Five particles on a line with contact forces, of masses 1, 1, 1, 1 and 1

In the 1D continuum (ħ = 1), five particles with masses 1, 1, 1, 1 and 1 have
H = p₁²/2 + p₂²/2 + p₃²/2 + p₄²/2 + p₅²/2 − 2δ(x₁₄) − 2δ(x₁₅) − 2δ(x₂₄) − 2δ(x₂₅) − 2δ(x₃₄) − 2δ(x₃₅) − 3δ(x₄₅).
E is the bottom of the spectrum at zero total momentum, with no exchange symmetry imposed. Here xᵢⱼ = xᵢ − xⱼ.

Final and intermediate bounds are rounded outwards (lower ones down, upper ones up). Percentage gaps come from the printed bounds.

1. Pairs. If the momentum k is conjugate to a separation x, the lowest level of ak² − gδ(x) is −g²/(4a). A sum of such terms is at least the sum of their minima, and repulsions can be dropped. If each particle splits its kinetic energy equally among its attractive pairs, they get a = 3/8, 3/8, 3/8, 3/8, 3/8, 3/8, 1/4, and E ≥ −(6·4/(3/8) + 9/(1/4))/4 = −25.

2. Local energy. The kinks of ψ = exp(−(1/2)(2|x₁₄| + 2|x₁₅| + 2|x₂₄| + 2|x₂₅| + 2|x₃₄| + 2|x₃₅| + 3|x₄₅|)) cancel every δ. With the particles in a given order, ψ decays along each gap at a rate that sums the coefficients across it. Let Q = Σ (change of rate at a particle)²/(its mass). With rates in units of 1/2, Hψ/ψ = −(1/8)Q. Up to symmetry, with relative multiplicities marked ×, the orders are
12345 (×2): rates 4, 8, 12, 9; Q = 4² + 4² + 4² + 3² + 9² = 138
12435 (×2): rates 4, 8, 9, 9; Q = 4² + 4² + 1² + 9² = 114
12453 (×2): rates 4, 8, 9, 4; Q = 4² + 4² + 1² + 5² + 4² = 74
14235 (×2): rates 4, 9, 9, 9; Q = 4² + 5² + 9² = 122
14253: rates 4, 9, 9, 4; Q = 4² + 5² + 5² + 4² = 82
41235: rates 9, 9, 9, 9; Q = 9² + 9² = 162
By Barta's inequality the worst order, 41235, gives E ≥ −(1/8)·162 = −20.25.

3. The same ψ as a trial state. An order's weight is its relative multiplicity (1 unless marked) over the product of its rates:
Σ weights = 2/3456 + 2/2592 + 2/1152 + 2/2916 + 1/1296 + 1/6561 ≤ 0.0046964,
Σ weights·Q = 276/3456 + 228/2592 + 148/1152 + 244/2916 + 82/1296 + 162/6561 = 2729/5832 ≥ 0.46793,
so E ≤ −(1/8)·0.46793/0.0046964 ≤ −12.45.

Result: −20.25 ≤ E ≤ −12.45. Relative to the trial state's total binding, 12.45, the gaps are 101% (equal shares) and 62.7% (local energy). Orders equivalent to 41235 hold 3.2% of ψ², and those equivalent to 12453, with the largest weight, hold 37.0%.

The same argument bounds each pair of fragments. Their largest Q add up to one of these values, each shown for one split:
2345 and 1: 7² + 7² = 98
1235 and 4: 2² + 2² + 2² + 6² = 48
345 and 12: 5² + 5² = 50
235 and 14: 2² + 2² + 4² + 2² + 2² = 32
123 and 45: 3² + 3² = 18
So the break-up threshold is at least −(1/8)·98 = −12.25, and the cluster is bound by at least 0.2.

Second case. Five particles with masses 1, 1, 1, 1 and 1 have
H = p₁²/2 + p₂²/2 + p₃²/2 + p₄²/2 + p₅²/2 − 2δ(x₁₂) − 2δ(x₁₃) + δ(x₁₄) − 2δ(x₁₅) − 2δ(x₂₃) + δ(x₂₄) − 2δ(x₂₅) + δ(x₃₄) − 2δ(x₃₅) − 4δ(x₄₅).

1. Pairs. If each particle splits its kinetic energy equally among its attractive pairs, they get a = 1/3, 1/3, 7/24, 1/3, 7/24, 7/24, 5/8, and E ≥ −(3·4/(1/3) + 3·4/(7/24) + 16/(5/8))/4 = −899/35 ≥ −25.69.

2. Local energy. The kinks of ψ = exp(−(1/2)(2|x₁₂| + 2|x₁₃| − |x₁₄| + 2|x₁₅| + 2|x₂₃| − |x₂₄| + 2|x₂₅| − |x₃₄| + 2|x₃₅| + 4|x₄₅|)) cancel every δ. With rates in units of 1/2, Hψ/ψ = −(1/8)Q. Up to symmetry the orders are
12345: rates 5, 6, 3, 10; Q = 5² + 1² + 3² + 7² + 10² = 184
12354: rates 5, 6, 3, 1; Q = 5² + 1² + 3² + 2² + 1² = 40
12435: rates 5, 6, 11, 10; Q = 5² + 1² + 5² + 1² + 10² = 152
12453: rates 5, 6, 11, 5; Q = 5² + 1² + 5² + 6² + 5² = 112
12534: rates 5, 6, 8, 1; Q = 5² + 1² + 2² + 7² + 1² = 80
12543: rates 5, 6, 8, 5; Q = 5² + 1² + 2² + 3² + 5² = 64
14235: rates 5, 8, 11, 10; Q = 5² + 3² + 3² + 1² + 10² = 144
14253: rates 5, 8, 11, 5; Q = 5² + 3² + 3² + 6² + 5² = 104
15234: rates 5, 11, 8, 1; Q = 5² + 6² + 3² + 7² + 1² = 120
41235: rates 1, 8, 11, 10; Q = 1² + 7² + 3² + 1² + 10² = 160
By Barta's inequality the worst order, 12345, gives E ≥ −(1/8)·184 = −23.

3. The same ψ as a trial state.
Σ weights = 1/900 + 1/90 + 1/3300 + 1/1650 + 1/240 + 1/1200 + 1/4400 + 1/2200 + 1/440 + 1/880 = 1/45 ≤ 0.022223,
Σ weights·Q = 184/900 + 40/90 + 152/3300 + 112/1650 + 80/240 + 64/1200 + 144/4400 + 104/2200 + 120/440 + 160/880 = 4168/2475 ≥ 1.6840,
so E ≤ −(1/8)·1.6840/0.022223 ≤ −9.47.

Result: −23 ≤ E ≤ −9.47. Relative to the trial state's total binding, 9.47, the gaps are 171% (equal shares) and 143% (local energy). Orders equivalent to 12345 hold 5.0% of ψ², and those equivalent to 12354, with the largest weight, hold 50.0%.

The same argument bounds each pair of fragments. Their largest Q (0 for one without attraction) add up to one of these values, each shown for one split:
2345 and 1: 3² + 1² + 6² + 8² = 110
1235 and 4: 6² + 2² + 2² + 6² = 80
1234 and 5: 3² + 1² + 5² + 3² = 44
345 and 12: 1² + 5² + 6² + 2² + 2² = 70
235 and 14: 4² + 4² = 32
234 and 15: 1² + 3² + 2² + 2² + 2² = 22
123 and 45: 4² + 4² + 4² + 4² = 64
So the break-up threshold is at least −(1/8)·110 = −13.75, which is too low for −9.47 to prove binding.

Third case. Five particles with masses 1, 1, 1, 1 and 1 have
H = p₁²/2 + p₂²/2 + p₃²/2 + p₄²/2 + p₅²/2 − 6δ(x₁₄) − 3δ(x₁₅) − 6δ(x₂₄) − 3δ(x₂₅) − 6δ(x₃₄) − 3δ(x₃₅) − δ(x₄₅).

1. Pairs. If each particle splits its kinetic energy equally among its attractive pairs, they get a = 3/8, 3/8, 3/8, 3/8, 3/8, 3/8, 1/4, and E ≥ −(3·36/(3/8) + 3·9/(3/8) + 1/(1/4))/4 = −91.

2. Local energy. The kinks of ψ = exp(−(1/2)(6|x₁₄| + 3|x₁₅| + 6|x₂₄| + 3|x₂₅| + 6|x₃₄| + 3|x₃₅| + |x₄₅|)) cancel every δ. With rates in units of 1/2, Hψ/ψ = −(1/8)Q. Up to symmetry the orders are
12345: rates 9, 18, 27, 10; Q = 9² + 9² + 9² + 17² + 10² = 632
12354: rates 9, 18, 27, 19; Q = 9² + 9² + 9² + 8² + 19² = 668
12435: rates 9, 18, 13, 10; Q = 9² + 9² + 5² + 3² + 10² = 296
12453: rates 9, 18, 13, 9; Q = 9² + 9² + 5² + 4² + 9² = 284
12534: rates 9, 18, 16, 19; Q = 9² + 9² + 2² + 3² + 19² = 536
12543: rates 9, 18, 16, 9; Q = 9² + 9² + 2² + 7² + 9² = 296
14235: rates 9, 16, 13, 10; Q = 9² + 7² + 3² + 3² + 10² = 248
14253: rates 9, 16, 13, 9; Q = 9² + 7² + 3² + 4² + 9² = 236
15234: rates 9, 13, 16, 19; Q = 9² + 4² + 3² + 3² + 19² = 476
41235: rates 19, 16, 13, 10; Q = 19² + 3² + 3² + 3² + 10² = 488
By Barta's inequality the worst order, 12354, gives E ≥ −(1/8)·668 = −83.5.

3. The same ψ as a trial state.
Σ weights = 1/43740 + 1/83106 + 1/21060 + 1/18954 + 1/49248 + 1/23328 + 1/18720 + 1/16848 + 1/35568 + 1/39520 ≤ 0.00036451,
Σ weights·Q = 632/43740 + 668/83106 + 296/21060 + 284/18954 + 536/49248 + 296/23328 + 248/18720 + 236/16848 + 476/35568 + 488/39520 ≥ 0.12808,
so E ≤ −(1/8)·0.12808/0.00036451 ≤ −43.92.

Result: −83.5 ≤ E ≤ −43.92. Relative to the trial state's total binding, 43.92, the gaps are 107% (equal shares) and 90.1% (local energy). Orders equivalent to 12354 hold 3.3% of ψ², and those equivalent to 14253, with the largest weight, hold 16.3%.

The same argument bounds each pair of fragments. Their largest Q add up to one of these values, each shown for one split:
2345 and 1: 9² + 9² + 5² + 13² = 356
1235 and 4: 3² + 3² + 3² + 9² = 108
1234 and 5: 6² + 6² + 6² + 18² = 432
345 and 12: 9² + 2² + 7² = 134
235 and 14: 3² + 3² + 6² + 6² + 6² = 126
234 and 15: 6² + 6² + 12² + 3² + 3² = 234
123 and 45: 1² + 1² = 2
So the break-up threshold is at least −(1/8)·432 = −54, which is too low for −43.92 to prove binding.